Charge transfer with four strictly correlated electrons on 8 sites of a body-centred cubic lattice

A finite lattice model has four electrons, at most one per site. With coordinates in units of 1/√3, the sites are A (1,1,0), B (0,0,1), C (2,0,1), D (0,2,1), E (2,2,1), F (1,1,2), G (3,1,2), H (2,0,3). The Coulomb pair energy 60/r is rounded to w = 60, 52, 37, 31, 30 at squared distances r² = 1, 4/3, 8/3, 11/3, 4. For 0 ≤ x ≤ 0.9 the mean occupations are ρ = A x, B 0.2, C 0.2, D 0.7, E 0.9 − x, F 0.7, G 0.6, H 0.7. A plan is a mixture of configurations (lists of occupied sites) with these means, and V(x) is the least mean repulsion of any plan.

The pair energies are
   B  C  D  E  F  G  H
A 60 60 60 60 52 37 31
B    52 52 37 60 31 37
C       37 52 60 60 52
D          52 60 31 30
E             60 60 37
F                52 60
G                   60

Lower bounds. For a potential u on the sites, let c be the least of repulsion minus summed u over the 70 configurations. Averaging over a plan gives V(x) ≥ c + Σ u_i ρ_i(x), a line of slope u_A − u_E. Each u below is optimal at the stated x, and a configuration that attains c is in brackets.
1. At x = 0, u = (14, 0, 35, 15, 51, 74, 45, 29) has c = 292 − 162 = 130 (AFGH) and Σuρ = 162.5 − 37x, so V ≥ 292.5 − 37x.
2. At x = 0.9, u = (15, 1, 21, 1, 5, 44, 0, 1) has c = 292 − 60 = 232 (ABFG) and Σuρ = 41.1 + 10x, so V ≥ 273.1 + 10x.
3. Lines 1 and 2 cross at x ≈ 0.41, where u = (7, 0, 15, 8, 23, 54, 17, 8) has c = 292 − 86 = 206 (ADFG) and Σuρ = 82.9 − 16x, so V ≥ 288.9 − 16x.
4. Lines 1 and 3 cross at x ≈ 0.17, where u = (14, 0, 21, 15, 37, 60, 31, 15) has c = 292 − 120 = 172 (ADFG) and Σuρ = 119.1 − 23x, so V ≥ 291.1 − 23x.
5. Lines 2 and 3 cross at x ≈ 0.61, where u = (10, 1, 16, 1, 5, 44, 0, 1) has c = 292 − 55 = 237 (ABFG) and Σuρ = 40.1 + 5x, so V ≥ 277.1 + 5x.
6. Lines 3 and 4 cross at x ≈ 0.31, where u = (10, 0, 15, 11, 29, 54, 23, 11) has c = 292 − 98 = 194 (ADFG) and Σuρ = 96.1 − 19x, so V ≥ 290.1 − 19x.
7. Lines 3 and 5 cross at x ≈ 0.56, where u = (7, 0, 15, 8, 15, 54, 9, 8) has c = 292 − 78 = 214 (ADFG) and Σuρ = 70.9 − 8x, so V ≥ 284.9 − 8x.
8. Lines 4 and 6 cross at x = 0.25, where u = (12, 0, 17, 13, 33, 56, 27, 13) has c = 292 − 108 = 184 (ADFG) and Σuρ = 106.7 − 21x, so V ≥ 290.7 − 21x.

Upper bounds. At both ends, and wherever the highest line changes, a plan attains it:
x = 0: 0.2 BEFG + 0.2 CDEH + 0.2 DEFH + 0.1 DEFG + 0.1 DEGH + 0.1 DFGH + 0.1 EFGH costs 0.2·300 + 0.2·260 + 0.2·299 + 0.1·315 + 0.1·270 + 0.1·293 + 0.1·329 = 292.5.
Lines 1 and 4, x = 1.4/14 = 0.1: 0.2 BEFG + 0.2 CDEH + 0.2 DEFH + 0.1 AFGH + 0.1 DEFG + 0.1 DEGH + 0.1 DFGH costs 0.2·300 + 0.2·260 + 0.2·299 + 0.1·292 + 0.1·315 + 0.1·270 + 0.1·293 = 288.8.
Lines 4 and 8, x = 0.4/2 = 0.2: 0.2 BEFG + 0.2 CDEH + 0.2 DEFH + 0.1 ADFG + 0.1 AFGH + 0.1 DEGH + 0.1 DFGH costs 0.2·300 + 0.2·260 + 0.2·299 + 0.1·292 + 0.1·292 + 0.1·270 + 0.1·293 = 286.5.
Lines 8 and 6, x = 0.6/2 = 0.3: 0.2 BEFG + 0.2 CDEH + 0.2 DEFH + 0.1 ADFG + 0.1 ADGH + 0.1 AFGH + 0.1 DFGH costs 0.2·300 + 0.2·260 + 0.2·299 + 0.1·292 + 0.1·249 + 0.1·292 + 0.1·293 = 284.4.
Lines 6 and 3, x = 1.2/3 = 0.4: 0.2 ADFG + 0.2 AFGH + 0.2 CDEH + 0.1 BDEH + 0.1 BEFG + 0.1 DEFH + 0.1 DFGH costs 0.2·292 + 0.2·292 + 0.2·260 + 0.1·245 + 0.1·300 + 0.1·299 + 0.1·293 = 282.5.
Lines 3 and 7, x = 4/8 = 0.5: 0.3 ADFG + 0.2 AFGH + 0.2 CDEH + 0.1 BDEH + 0.1 BEFH + 0.1 DFGH costs 0.3·292 + 0.2·292 + 0.2·260 + 0.1·245 + 0.1·291 + 0.1·293 = 280.9.
Lines 7 and 5, x = 7.8/13 = 0.6: 0.3 ADFG + 0.3 AFGH + 0.2 BDEH + 0.1 CDEH + 0.1 CDFH costs 0.3·292 + 0.3·292 + 0.2·245 + 0.1·260 + 0.1·299 = 280.1.
Lines 5 and 2, x = 4/5 = 0.8: 0.2 ABFG + 0.2 ADFH + 0.2 ADGH + 0.1 ADFG + 0.1 AFGH + 0.1 CDEH + 0.1 CDFH costs 0.2·292 + 0.2·293 + 0.2·249 + 0.1·292 + 0.1·292 + 0.1·260 + 0.1·299 = 281.1.
x = 0.9: 0.2 ABFG + 0.2 ADFH + 0.2 ADGH + 0.1 ACDH + 0.1 ADFG + 0.1 AFGH + 0.1 CDFH costs 0.2·292 + 0.2·293 + 0.2·249 + 0.1·270 + 0.1·292 + 0.1·292 + 0.1·299 = 282.1.
Mixing neighbouring plans attains it in between, so V is exact throughout. Its greatest sag below its end-to-end chord is 5.82, and relative to that the largest gap was 87% with 2 lines, 17% with 3 or 4, 8.5% with 5 or 6 and 1.7% with 7.

At a kink two potentials are optimal, so their difference stops a combination of counts n from fluctuating:
x | slope | in every optimal plan
0.1 | −37 → −23 | n(ABD) = 1
0.2 | −23 → −21 | 2n(B) + n(ADH) = 2
0.3 | −21 → −19 | n(B) − n(EG) = −1
0.4 | −19 → −16 | n(BCF) − n(EG) = 0
0.5 | −16 → −8 | n(EG) = 1
0.6 | −8 → 5 | 13n(A) + 11n(BC) + 3n(DH) + n(G) = 17, and also n(EF) = 1
0.8 | 5 → 10 | n(AC) = 1
For any bias b between −37 and −23, V(x) − bx is least at x = 0.1.